A particle in a convex pentagon

The vertices are A(0, 0), B(1, 0), C(3, 1), D(2, 2) and E(1, 2). Bound the lowest eigenvalue λ of the continuum −∇² with hard walls.

Bounds are rounded outwards (lower ones down, upper ones up), and mean energies are rounded up. Gaps and errors come from the printed bounds.

Each side has a linear function d that vanishes on it, and a point's distance from it is d/|∇d|.

side | function | length | value at (3/2, 1) | length/distance
AB | d₁ = y | 1 | 1 | 1
BC | d₂ = 2y + 1 − x | √5 | 3/2 | 10/3
CD | d₃ = 4 − x − y | √2 | 3/2 | 4/3
DE | d₄ = 2 − y | 1 | 1 | 1
EA | d₅ = 2x − y | √5 | 2 | 5/2

The area is S = 3.5, the perimeter P = 7.8863, and the last column adds up to Q = 9.1667. As 2d₂ + 3d₄ + d₅ = 8, the inradius is R ≤ 8/(2√5 + 3 + √5) ≤ 0.8241. With j = 2.4048255… the first zero of J₀, the classical inequalities for convex regions give:

name | inequality | bound
Hersch | λ ≥ (π/2R)² | 3.633
Makai | λ ≥ (πP/4S)² | 3.131
Faber–Krahn | λ ≥ πj²/S | 5.190
Pólya–Szegő | λ ≤ j²Q/2S | 7.574
Pólya | λ ≤ (πP/2S)² | 12.53

Next, |∇ψ|² = (1/8)(∂xψ − 2∂yψ)² + (3/4)(∂xψ)² + (1/8)(∂xψ + 2∂yψ)². The longest chords in these directions are (4/5)×(1, −2) (between E and (9/5, 2/5)), (5/2)×(1, 0) (between C and (1/2, 1)) and 1×(1, 2) (between E and A). On a chord t×v, the squared derivative along v costs at least π²/t², so λ ≥ π²(25/128 + 3/25 + 1/8) ≥ 4.345.

Barta's bound is the infimum of −∇²φ/φ for a positive φ. With φ = d₂ d₃^0.9 d₄^0.1 d₅^0.9 that ratio is

0.18/d₃² + 0.09/d₄² + 0.45/d₅² + 1.8/(d₂d₃) + 0.4/(d₂d₄) + 7.2/(d₂d₅) − 0.18/(d₃d₄) + 1.62/(d₃d₅) − 0.18/(d₄d₅).

Exact Bernstein coefficients on 12 triangles show it to be at least 3.84. At (1.6, 1.2), where d = (1.2, 1.8, 1.2, 0.8, 2), it is 3.864. This bound is below Faber–Krahn's.

Crouzeix–Raviart elements prove λ₂ ≥ 12.4, so Temple's bound is mean − variance/(12.4 − mean). The trial states are d₁d₂d₃d₄d₅ times a polynomial. The mean energy and variance below belong to the polynomial that is best for Temple, and Rayleigh's upper bound has its own.

degree | terms | mean | variance | Temple | Rayleigh | gap/Rayleigh | time
0 | 1 | 6.787 | 21.19 | 3.011 | 6.787 | 56% | 9 ms
1 | 3 | 6.637 | 12.46 | 4.474 | 6.569 | 32% | 10 ms
2 | 6 | 6.364 | 7.86 | 5.061 | 6.331 | 20% | 10 ms
4 | 15 | 6.413 | 4.99 | 5.579 | 6.301 | 11% | 20 ms
6 | 28 | 6.4415 | 4.08 | 5.756 | 6.292 | 8.5% | 30 ms
8 | 45 | 6.449 | 3.48 | 5.864 | 6.2874 | 6.7% | 50 ms

Lehmann–Goerisch with 616 quintic finite-element functions gives 6.284242 ≤ λ ≤ 6.284251. Measured from the latter, Temple's error at degree 8 is about 130 times Rayleigh's. At B, with 153.4°, ψ grows as r^1.17, but these polynomials as r².